Onsager's lower bound for Sg⁶⁺

The seaborgium ion Sg⁶⁺ has 100 electrons and a fixed nucleus, with H = Σᵢ(−½∇ᵢ² − 106/rᵢ) + W (continuum, nonrelativistic, atomic units), where W sums 1/rᵢⱼ over 4950 pairs. Bound its lowest energy E by replacing W with a one-electron potential.

Bounds are rounded outwards (lower ones down, upper ones up). Gaps and percentages come from the printed numbers.

The Hartree–Fock determinant [Rn] 5f¹⁴ ¹S gives E ≤ −35917. Its repulsion, 13133, is a spherical Hartree energy of 13676 less X = 543 for exchange and self-interaction. Dropping W leaves hydrogenic shells with 2, 8, 18, 32 and 40 electrons, so E ≥ −106²(2/2 + 8/8 + 18/18 + 32/32 + 40/50) ≥ −53933.

Smear each electron into a unit cloud ∝ exp(−|x − xᵢ|²/s²). By Newton's theorem two clouds repel by at most 1/rᵢⱼ, and the 100 clouds minus any screening charge σ have positive Coulomb energy, a square that we drop. If σ is a sum of Gaussians with charges q and radii a,

W ≥ Σᵢu(rᵢ) − D,  u(r) = Σq erf(r/√(a² + s²))/r − 1/(√(2π)s),  D = ΣΣqq′/√(π(a² + a′²)).

The electrons are now independent, so E is at least the sum of the 100 lowest levels of −½∇² − 106/r + u, less D. One Gaussian, with q = 76.9, a = 0.2 and s = 0.051, makes u = 76.9 erf(r/√0.042601)/r − 1/(0.051√(2π)) and D = 76.9²/(0.2√(2π)) ≤ 11795.95. Sturm counts bound the levels from below, per electron: 1s² −5206.30, 2s² −1003.81, 2p⁶ −1000.48, 3s² −265.72, 3p⁶ −259.54, 3d¹⁰ −246.48, 4s² −80.71, 4p⁶ −75.18, 4d¹⁰ −63.24, 5s² −42.81, 4f¹⁴ −42.78, 5p⁶ −40.54, 5d¹⁰ −36.05, 5f¹⁴ −29.43, 6s² −28.76, 6p⁶ −27.65, so E ≥ −26145.20 − 11795.95 ≥ −37942.

Mean radii run from 0.014 to 1.4, so let each electron take, at each r, the allowed s that makes u largest. Each row refits the parameters (the first four rows start from the later ones), and its gap is measured from −35917.

Gaussians in σ | total charge | allowed widths | E ≥ | gap | gap/X | seconds
1 | 76.9 | 0.051 | −37942 | 2025 | 3.73 | 0.6
6 | 100.02 | 0.04 | −37102 | 1185 | 2.18 | 0.6
6 | 100.1 | 0.023, 0.086 | −36674 | 757 | 1.39 | 0.8
6 | 100 | 0.018, 0.048, 0.15 | −36560 | 643 | 1.18 | 0.7
1 | 73.6 | all | −37584 | 1667 | 3.07 | 0.4
2 | 90.9 | all | −36618 | 701 | 1.29 | 0.5
3 | 97.1 | all | −36470 | 553 | 1.02 | 1
4 | 98.6 | all | −36449 | 532 | 0.980 | 2
5 | 98.9 | all | −36447 | 530 | 0.976 | 2
6 | 100.1 | all | −36446 | 529 | 0.974 | 2

Of the first row's gap, more Gaussians alone remove 41%, free widths alone 18%, and both 74%.

With the single width 0.04, (q, a) = (0.72, 0.038), (4.3, 0.048), (13.4, 0.083), (33.4, 0.2), (33.6, 0.54), (14.6, 1.1) gives D ≤ 12965.82 and, per electron, the lower bounds 1s² −5105.92, 2s² −935.69, 2p⁶ −923.79, 3s² −251.28, 3p⁶ −240.81, 3d¹⁰ −217.15, 4s² −75.64, 4p⁶ −69.99, 4d¹⁰ −58.18, 4f¹⁴ −40.45, 5s² −26.09, 5p⁶ −23.63, 5d¹⁰ −18.92, 6s² −13.85, 6p⁶ −13.11, 5f¹⁴ −13.02, so E ≥ −24136.00 − 12965.82 ≥ −37102.

The last row's (q, a) = (1.5, 0.013), (5, 0.035), (12.9, 0.084), (31.9, 0.2), (35.9, 0.53), (12.9, 1.1) gives D ≤ 13634.73 (the unrounded sum of self-energies near 69.0, 285, 790, 2030, 970, 60.4 and cross terms near 227, 257, 269, 115, 19.8, 800, 886, 381, 66.1, 2141, 974, 170, 2281, 415, 428). At a few radii, with one term for each Gaussian and the smeared electron's self-energy last, adding the terms as rounded:

r | best s | u(r) | screened charge 106 − ru
0.01 | 0.010 | 92 + 151 + 171 + 180 + 76 + 13 − 40 = 643 | 99.6
0.03 | 0.016 | 48 + 122 + 163 + 178 + 76 + 13 − 25 = 575 | 88.8
0.1 | 0.034 | 15.0 + 49.8 + 113.7 + 164.0 + 75.4 + 13.2 − 11.7 = 419.4 | 64.1
0.3 | 0.082 | 5.0 + 16.7 + 43.0 + 101.1 + 68.3 + 12.9 − 4.9 = 242.1 | 33.4
1 | 0.29 | 1.50 + 5.00 + 12.90 + 31.90 + 35.21 + 10.14 − 1.38 = 95.27 | 10.7
3 | 1.2 | 0.50 + 1.67 + 4.30 + 10.63 + 11.95 + 4.26 − 0.33 = 32.98 | 7.1

Its lowest levels, beside those of the bare nucleus:

subshell | electrons | −106²/2n² | level ≥ | running sum
1s | 2 | −5618 | −4989.55 | −9979.10
2s | 2 | −1405 | −898.46 | −11776.02
2p | 6 | −1405 | −875.43 | −17028.60
3s | 2 | −624 | −241.15 | −17510.90
3p | 6 | −624 | −229.11 | −18885.56
3d | 10 | −624 | −206.11 | −20946.66
4s | 2 | −351 | −68.47 | −21083.60
4p | 6 | −351 | −62.53 | −21458.78
4d | 10 | −351 | −51.20 | −21970.78
4f | 14 | −351 | −35.18 | −22463.30
5s | 2 | −225 | −18.21 | −22499.72
5p | 6 | −225 | −15.65 | −22593.62
5d | 10 | −225 | −10.98 | −22703.42
6s | 2 | −156 | −5.13 | −22713.68
5f | 14 | −225 | −5.11 | −22785.22
6p | 6 | −156 | −4.28 | −22810.90

So E ≥ −22810.90 − 13634.73 ≥ −36446, and the gap of 529 is 1.5% of the upper bound's size and 4.0% of the repulsion. Deleting each Gaussian in turn, without refitting, costs 65, 366, 1223, 3183, 1289 and 66.

Evaluating each step in the determinant splits the gap (uncertified):

source | first row | last row
smearing | 772 | 228
square: clouds about their mean | 449 | 295
square: that mean minus σ | 686 | 2
the rest: orbital relaxation, mesh and rounding | 118 | 4

The hole energy, u minus the potential of σ, stands in for exchange. Per electron:

orbital | ⟨r⟩ | s there | exchange | hole energy | ratio
1s | 0.014 | 0.011 | −37.5 | −57.5 | 1.5
2s | 0.059 | 0.024 | −15.9 | −27.5 | 1.7
2p | 0.050 | 0.021 | −15.8 | −30.5 | 1.9
3s | 0.15 | 0.046 | −8.39 | −15.2 | 1.8
3p | 0.14 | 0.043 | −8.26 | −16.0 | 1.9
3d | 0.12 | 0.039 | −8.14 | −16.9 | 2.1
4s | 0.30 | 0.082 | −4.60 | −8.40 | 1.8
4p | 0.30 | 0.082 | −4.45 | −8.57 | 1.9
4d | 0.29 | 0.079 | −4.20 | −8.69 | 2.1
4f | 0.27 | 0.074 | −3.84 | −8.79 | 2.3
5s | 0.60 | 0.16 | −2.35 | −4.39 | 1.9
5p | 0.62 | 0.17 | −2.21 | −4.30 | 1.9
5d | 0.67 | 0.18 | −1.90 | −4.01 | 2.1
5f | 0.80 | 0.22 | −1.36 | −3.31 | 2.4
6s | 1.3 | 0.41 | −0.810 | −1.77 | 2.2
6p | 1.4 | 0.45 | −0.658 | −1.60 | 2.4

Summed over the determinant's electrons, hole energies overshoot exchange by 40, 111, 148, 147, 65 and 7.6 in shells n = 1, 2, 3, 4, 5 and 6. The gap is 133 times the 6p orbital's binding energy, 3.98, far too coarse for ionization energies.